A sum of squares for a Heisenberg magnet on an infinite stub chain

Site i has spin sᵢ and spin vector Sᵢ (ħ = 1). H is the sum of h over all shifts of the site numbers by multiples of 3. Enclose the ground-state energy per cell, e₀, for
  (a) h = 2S₁·S₂ + S₁·S₃ + S₃·S₄, with all spins 1/2
  (b) h = S₁·S₂ + 2S₁·S₃ + S₃·S₄, with all spins 1/2

Bounds are rounded outwards (lower ones down, upper ones up). Percentages come from the rounded numbers as printed.

(a) The aim is to write the energy as a constant plus squares A†A, whose means cannot be negative. Write [i j] for 4Sᵢ·Sⱼ. For spins ½, [i j]² = 3 − 2[i j] and [i j][j k] + [j k][i j] = 2[i k]. H is unchanged by shifts. Average the ground state over them, and write ≃ between operators that then have equal means. Let K = 4h = 2[1 2] + [1 3] + [3 4], and take
  A₁ = 2 − [1 3] − 3[2 3]
    A₁² = 34 − 6[1 3] − 30[2 3] + 6[1 2]
  A₂ = [3 4] + 2[3 5]
    A₂² = 15 − 2[3 4] + 4[4 5] − 8[3 5] ≃ 15 − 2[3 4] + 4[1 2] − 8[3 5]
  A₃ = 7 + [3 4] + 2[4 5] + [4 6]
    A₃² = 67 + 12[3 4] + 20[4 5] + 12[4 6] + 4[3 5] + 2[3 6] + 4[5 6] ≃ 67 + 12[3 4] + 20[1 2] + 12[1 3] + 4[3 5] + 2[3 6] + 4[2 3]
Let W = A₁² + 3A₂² + 8A₃², and compare it with the energy term by term:
operator | coefficient in W | in 90K
[1 2] | 6 + 3·4 + 8·20 = 178 | 180
[1 3] | −6 + 8·12 = 90 | 90
[3 4] | 3·(−2) + 8·12 = 90 | 90
[2 3] | −30 + 8·4 = 2 | 0
[3 5] | 3·(−8) + 8·4 = 8 | 0
[3 6] | 8·2 = 16 | 0
1 | 34 + 3·15 + 8·67 = 615 | 0
So 90K ≃ W − 615 + 2[1 2] − 2[2 3] − 8[3 5] − 16[3 6]. As ⟨W⟩ ≥ 0 and each bracket is −3 or 1, 4e₀ ≥ (−615 − 6 − 2 − 8 − 16)/90 = −647/90 ≥ −7.1889.

For an upper bound, take the state, repeated every six sites, with
  S₆ + S₈ + S₉ (spin 3/2) and S₇ coupled to spin 1 up, with scalar product −5/4 and ⟨S₆ᶻ⟩ = ⟨S₈ᶻ⟩ = ⟨S₉ᶻ⟩ = 5/12, ⟨S₇ᶻ⟩ = −1/4
  the singlet S₄·S₅ = −3/4
In a group of sites at its largest spin p, Sᵢ acts as sᵢ/p times the group's spin, and an inner bond gives sᵢsⱼ. The moments follow from a rule: if spins p and q are coupled to total spin S with Sᶻ = S, the first has the mean z component [S(S+1) + p(p+1) − q(q+1)]/(2S + 2). A bond between separate factors of the state gives ⟨Sᵢᶻ⟩⟨Sⱼᶻ⟩. Two cells give e₀ ≤ [2·(−5/12) − 5/12 + 2·(−3/4) − 5/12]/2 = −19/12 ≤ −1.5833.

Hence −1.7973 ≤ e₀ ≤ −1.5833, a gap of 14% of the trial energy's depth below the spectrum's mean (at 0). A ring of 12 sites gives −1.766 (uncertified).

(b) Average as before. Let K = 4h = [1 2] + 2[1 3] + [3 4], and take
  A₁ = 7 + [3 4] + [4 5] + 2[4 6]
    A₁² = 67 + 12[3 4] + 12[4 5] + 20[4 6] + 2[3 5] + 4[3 6] + 4[5 6] ≃ 67 + 12[3 4] + 12[1 2] + 20[1 3] + 2[3 5] + 4[3 6] + 4[2 3]
  A₂ = 4 − [3 6] + [4 6] − [5 6]
    A₂² = 25 − 10[3 6] + 6[4 6] − 10[5 6] − 2[3 4] + 2[3 5] − 2[4 5] ≃ 25 − 10[3 6] + 6[1 3] − 10[2 3] − 2[3 4] + 2[3 5] − 2[1 2]
Let W = 8A₁² + 3A₂²:
operator | in W | in 90K
[1 2] | 8·12 + 3·(−2) = 90 | 90
[1 3] | 8·20 + 3·6 = 178 | 180
[3 4] | 8·12 + 3·(−2) = 90 | 90
[3 5] | 8·2 + 3·2 = 22 | 0
[3 6] | 8·4 + 3·(−10) = 2 | 0
[2 3] | 8·4 + 3·(−10) = 2 | 0
1 | 8·67 + 3·25 = 611 | 0
So 90K ≃ W − 611 + 2[1 3] − 22[3 5] − 2[3 6] − 2[2 3]. Thus 4e₀ ≥ (−611 − 6 − 22 − 2 − 2)/90 = −643/90 ≥ −7.1445.

For an upper bound, take the state, repeated every three sites, with
  S₂ + S₃ (spin 1) and S₁ coupled to spin 1/2 up, with scalar product −1 and ⟨S₁ᶻ⟩ = −1/6, ⟨S₂ᶻ⟩ = ⟨S₃ᶻ⟩ = 1/3
This gives ⟨h⟩ = −1/2 + 2·(−1/2) + (1/3)·(−1/6) = −14/9 ≤ −1.5555.

Hence −1.7862 ≤ e₀ ≤ −1.5555, a gap of 15% of the trial energy's depth below the spectrum's mean (at 0). A ring of 12 sites gives −1.705.